Heat-bath dynamics of sequences of 5 letters with forbidden neighbours

Each site of an infinite chain holds one of a, b, c, d, e. There may be no string ae, bb, cc, cd, dc, dd, ea or ee. All allowed configurations have equal weight. At rate 1 each site is redrawn given all the others. Bound the generator's gap Δ in equilibrium.

All bounds are rounded outwards (lower ones down, upper ones up). The percentage width comes from the printed bounds.

Minus the generator is H = Σhᵢ, with projectors hᵢ = 1 − (conditional average over site i). In each context, with a dot for that site, the odds of a:b:c:d:e are
1:1:1:1:0 in a·a
1:0:1:1:0 in a·b b·a
1:1:0:0:0 in a·c a·d c·a d·a
0:1:1:1:0 in a·e e·a e·e
1:0:1:1:1 in b·b
1:0:0:0:1 in b·c b·d c·b d·b
0:0:1:1:0 in b·e e·b
1:1:0:0:1 in c·c c·d d·c d·d
Elsewhere its value is forced.
The moves connect all fillings of 3 or more sites, so only constants are invariant.

Path coupling gives Δ ≥ κ if a one-site difference between two copies always heals faster, by κ, than it spreads. The same update rule extends to forbidden configurations, so the copies may pass through those. The difference heals at rate 1, and spreads at the total variation by which it shifts a neighbour's law. When the site beyond is a, b, c, d, e, that is:
difference | either side | worst total
a/b | 1/4, 1/4, 1/2, 1/2, 1/3 | 1
a/c | 1/2, 2/3, 1/3, 1/3, 2/3 | 4/3
a/d | 1/2, 2/3, 1/3, 1/3, 2/3 | 4/3
a/e | 1/4, 1/3, 1/2, 1/2, 0 | 1
b/c | 2/3, 1/2, 1/3, 1/3, 1 | 2
b/d | 2/3, 1/2, 1/3, 1/3, 1 | 2
b/e | 1/3, 1/2, 1, 1, 1/3 | 2
c/d | 0, 0, 0, 0, 0 | 0
c/e | 2/3, 1, 2/3, 2/3, 2/3 | 2
d/e | 2/3, 1, 2/3, 2/3, 2/3 | 2
So κ = 1 − 2 = −1, which fails.

On 2 free sites (in parentheses) between fixed ones, the slowest blocks of H are
b(aa,ac,ad,ca,ce,da,de,ec,ed)b: [[8,−2,−2,−2,0,−2,0,0,0], [−2,7,−2,0,0,0,0,−3,0], [−2,−2,7,0,0,0,0,0,−3], [−2,0,0,7,−3,−2,0,0,0], [0,0,0,−3,6,0,−3,0,0], [−2,0,0,−2,0,7,−3,0,0], [0,0,0,0,−3,−3,6,0,0], [0,−3,0,0,0,0,0,6,−3], [0,0,−3,0,0,0,0,−3,6]]/6, characteristic polynomial x(x − 1)²(x − 2)²(6x² − 8x + 1)(6x² − 16x + 9), eigenvalues 0, (4 − √10)/6, (8 − √10)/6, 1 (×2), (4 + √10)/6, …
c(aa,ab,ba,be,eb)c (and 3 more with this spectrum): [[2,−1,−1,0,0], [−1,2,0,0,−1], [−1,0,2,−1,0], [0,0,−1,1,0], [0,−1,0,0,1]]/2, characteristic polynomial x(4x² − 6x + 1)(4x² − 10x + 5), eigenvalues 0, (3 − √5)/4, (5 − √5)/4, (3 + √5)/4, (5 + √5)/4

The transfer matrix on a, b, c, d, e is [[1,1,1,1,0], [1,0,1,1,1], [1,1,0,0,1], [1,1,0,0,1], [0,1,1,1,0]]. From x(x⁴ − x³ − 8x² − 3x + 4) = 0 its top eigenvalue is 3.464, with eigenvector (1, 0.9353, 0.7641, 0.7641, 0.7113). Unrounded, these give P(a) = 0.282, P(b) = 0.247, P(c) = 0.165, P(d) = 0.165, P(e) = 0.143, which add up to 1 before rounding.

Upper bounds. A test function Σₓe^(ikx)uₓ gives Δ ≤ f/S, its Dirichlet form over its variance, per site. Below, [w] is 1 where the string w occurs and 0 elsewhere. For u = [b] at k = π, f sums probability × rate × |change|² over one direction of each move that contributes: a(b→a)a 0.02349 × 1/4 × 1; a(b→a)c 0.01795 × 1/2 × 1; a(b→a)d 0.01795 × 1/2 × 1; a(c→b)a 0.02349 × 1/4 × 1; a(c→b)e 0.01671 × 1/3 × 1; a(d→b)a 0.02349 × 1/4 × 1; a(d→b)e 0.01671 × 1/3 × 1; c(b→a)a 0.01795 × 1/2 × 1; c(b→a)c 0.01372 × 1/3 × 1; c(b→a)d 0.01372 × 1/3 × 1; c(e→b)c 0.01372 × 1/3 × 1; c(e→b)d 0.01372 × 1/3 × 1; d(b→a)a 0.01795 × 1/2 × 1; d(b→a)c 0.01372 × 1/3 × 1; d(b→a)d 0.01372 × 1/3 × 1; d(e→b)c 0.01372 × 1/3 × 1; d(e→b)d 0.01372 × 1/3 × 1; e(c→b)a 0.01671 × 1/3 × 1; e(c→b)e 0.01188 × 1/3 × 1; e(d→b)a 0.01671 × 1/3 × 1; e(d→b)e 0.01188 × 1/3 × 1. S is the Fourier sum of the covariances at all distances, and both come from unrounded values. The best few distinct bounds from each length of string, with k the best multiple of π/2 or π/3 for each u:
u | mean | covariance at distance 0, 1, … | k | S | f | Δ ≤
[b] | 0.247 | 0.186, −0.0608, 0.0214 | π | 0.3731 | 0.1203 | 0.323
[b] − [c] | 0.0820 | 0.404, −0.123, 0.0495 | π | 0.8257 | 0.2704 | 0.328
[b] − [e] | 0.104 | 0.378, −0.119, 0.0445 | π | 0.7573 | 0.2424 | 0.321
[c] − [e] | 0.0220 | 0.307, −0.0889, 0.0508 | π | 0.696 | 0.204 | 0.294
[bc] | 0.0582 | 0.0548, −0.00338, 0.00147 | π | 0.06658 | 0.06514 | 0.979
[be] | 0.0541 | 0.0512, −0.00293, 0.00158 | π | 0.06094 | 0.05126 | 0.842
Optimizing u on 2, 3, 4 sites (12, 42, 145 parameters, 0.06 s) gives Δ ≤ 0.139, 0.122, 0.120 at k = π.

Lower bounds. Let εₘ be the least nonzero level of m consecutive terms with the worst fixed boundary. Terms more than 1 apart commute, so their products are ≥ 0, and ‖h‖ ≤ 1. Squaring the block and adding its translates, as Knabe did, then gives Δ ≥ (mεₘ − 1)/(m − 1), which no length below makes positive. More flexibly, a semidefinite program makes Σᵢⱼhᵢhⱼ/(m − |i − j|) − γΣhᵢ/m + Y⊗1 − 1⊗Y ≥ 0 on the block, where Y acts on the excited states of m − 1 terms, within each class of strings that they connect. Over all translates Y cancels and only distant products are missing, so H² ≥ γH and Δ ≥ γ.
m | largest matrix | εₘ ≥ | that boundary | unknowns in Y | γ | seconds
2 | 11 | 0.1396 | b…b | 49 | fails (≈ −0.38) | 0.04
3 | 42 | 0.1064 | b…e | 777 | 0.0440 | 0.4
4 | 138 | 0.0984 | e…e | – | not run | 0.07

What mattered at m = 3. Each version of that inequality is limited by a worst block state (uncertified), whose products at distance 0, 1, … add up to about the best γ, in units of its energy. With Y = 0 it has 24, 52, 24% of its energy on successive terms (averaged over degenerate states), whereas Y forces equal shares.
version | % of its energy in the leading contexts | products by distance | γ
Y = 0 | a·e: 10, e·a: 10, a·c: 10, a·d: 10, the rest: 60 | 1.000, −1.311, 0.057 | none
no products beyond distance 1 | a·a: 31, a·b: 21, b·a: 21, b·b: 9, the rest: 18 | 1.000, −1.229 | none
full | a·a: 20, b·b: 19, a·b: 14, b·a: 14, the rest: 33 | 1.0000, −1.0120, 0.0560 | 0.0440

So 0.0440 ≤ Δ ≤ 0.120, a width of 63% of the upper bound.